Three biased qubits on a triangle with Heisenberg exchange, and one mode with transverse coupling

With Pauli matrices X, Y, Z and an untruncated oscillator a, in units of a's quantum,
H = 0.5(X₁ + X₂ + X₃) + 1.5(Z₁ + Z₂) + 3Z₃ + 0.5(X₁X₂ + Y₁Y₂ + Z₁Z₂ + X₁X₃ + Y₁Y₃ + Z₁Z₃ + X₂X₃ + Y₂Y₃ + Z₂Z₃) + a†a + 0.4(X₁ + X₂ + X₃)(a + a†).
Bound the ground energy E from below, by sums of squares and by constraints on the ground state's moments.

Bounds are rounded outwards (lower ones down, upper ones up). Gaps and percentages come from the printed numbers.

H is real and commutes with the relabelling (2 → 1, 1 → 2). A Ritz state with up to 10 quanta gives E ≤ −5.03117044, which is S ≈ 0.294 below the uncoupled level at −4.737. Dropping the square A†A with A = 0.4(X₁ + X₂ + X₃) + a leaves −0.48 + 0.5(X₁ + X₂ + X₃) + 1.5(Z₁ + Z₂) + 3Z₃ + 0.18(X₁X₂ + X₁X₃ + X₂X₃) + 0.5(Y₁Y₂ + Z₁Z₂ + Y₁Y₃ + Z₁Z₃ + Y₂Y₃ + Z₂Z₃), so E ≥ −5.3493, a gap of 1.1 S.

Any other squares A†A may be dropped too, if what remains acts on the qubits alone. Letting A combine a, a† and qubit operators of the same symmetry gives −5.0338, closing 99% of that gap. Further terms in A, the best pair first, with the runners-up in brackets:
X₁X₂a and X₁X₂a†: −5.031263, 99.97% closed (in their place, the pair with X₃a would reach about −5.031414 and that with X₁X₂Z₃a −5.031434).

Pruned and rounded, such a certificate is H = R + Σ Qᵢⱼvᵢ†vⱼ, with Q positive semidefinite and given by its lower triangle:
v = (X₁ + X₂, i(Y₁ + Y₂), Z₁ + Z₂, X₃, iY₃, a, a†),
Q = [0.239; −0.218, 0.253; −0.08, 0.127, 0.083; 0.339, −0.379, −0.184, 0.575; −0.333, 0.385, 0.193, −0.579, 0.588; 0.31, −0.119, 0.068, 0.224, −0.181, 0.939; 0.09, −0.119, −0.068, 0.176, −0.181, 0, 0.061].
Expanding reproduces H's terms with oscillators, here up to adjoints and relabelling:
X₁a: 0.31 + 0.09 = 0.4
X₃a: 0.224 + 0.176 = 0.4
a†a: 0.939 + 0.061 = 1
iY₁a: 0.119 − 0.119 = 0
Z₁a: 0.068 − 0.068 = 0
iY₃a: 0.181 − 0.181 = 0
What remains is R = −2.374 + 0.246(X₁ + X₂) + 1.064(Z₁ + Z₂) + 0.5X₃ + 1.842Z₃ + 0.022X₁X₂ + 0.16(X₁Z₂ + Z₁X₂) − 0.006Y₁Y₂ + 0.334Z₁Z₂ − 0.178(X₁X₃ + X₂X₃) − 0.27(Y₁Y₃ + Y₂Y₃) + 0.368(Z₁X₃ + Z₂X₃) + 0.5(Z₁Z₃ + Z₂Z₃), whose lowest eigenvalue gives E ≥ −5.051. This short version closes 94% of the first gap.

Allowing every A that is linear in the oscillator is the same as minimizing ⟨H⟩ over moments of degree 2 with all ⟨A†A⟩ ≥ 0, and gives −5.03117045. An eigenstate also has ⟨[H, O]⟩ = 0.
A ground state has ⟨O†[H, O]⟩ ≥ 0 as well, since O cannot lower its energy. One case limits the fourth moment:
O = a²: ⟨0.8(X₁a†²a + X₂a†²a + X₃a†²a) + 2a†²a²⟩ ≤ 0.

With O running over the products whose commutator fits the degree, and ⟨Oᵢ†[H, Oⱼ]⟩ a positive matrix, these constraints leave the bound at −5.03117045, a gap of 3.4e-8 S, both at degree 2 (127 moments, 0.4 s) and at degree 4 (311 moments, 6 s). The solver's residuals are bounded with the ground state's ‖aᵏψ‖ ≤ 1.2ᵏ, which follows from taking those powers for O. Maximizing ⟨H⟩ under all the constraints gives E ≤ −5.0311682 with no trial state.

With ⟨H⟩ held below the Ritz bound, the squares and commutators of degree 4, with the limits on fourth moments, enclose these moments of the equal mixture of ground states:
moment | optimum with squares of degree 2 (uncertified) | proved
⟨X₁⟩ | −0.628 | [−0.6282, −0.6280]
⟨Z₁⟩ | −0.759 | [−0.7588, −0.7587]
⟨X₃⟩ | −0.127 | [−0.1268, −0.1267]
⟨Z₃⟩ | −0.986 | [−0.9858, −0.9857]
⟨X₁X₂⟩ | 0.413 | [0.4130, 0.4131]
⟨Y₁Y₂⟩ | 0.002 | [0.0021, 0.0022]
⟨Z₁Z₂⟩ | 0.585 | [0.5848, 0.5849]
⟨X₁X₃⟩ | 0.108 | [0.1079, 0.1080]
⟨Y₁Y₃⟩ | −0.019 | [−0.0193, −0.0192]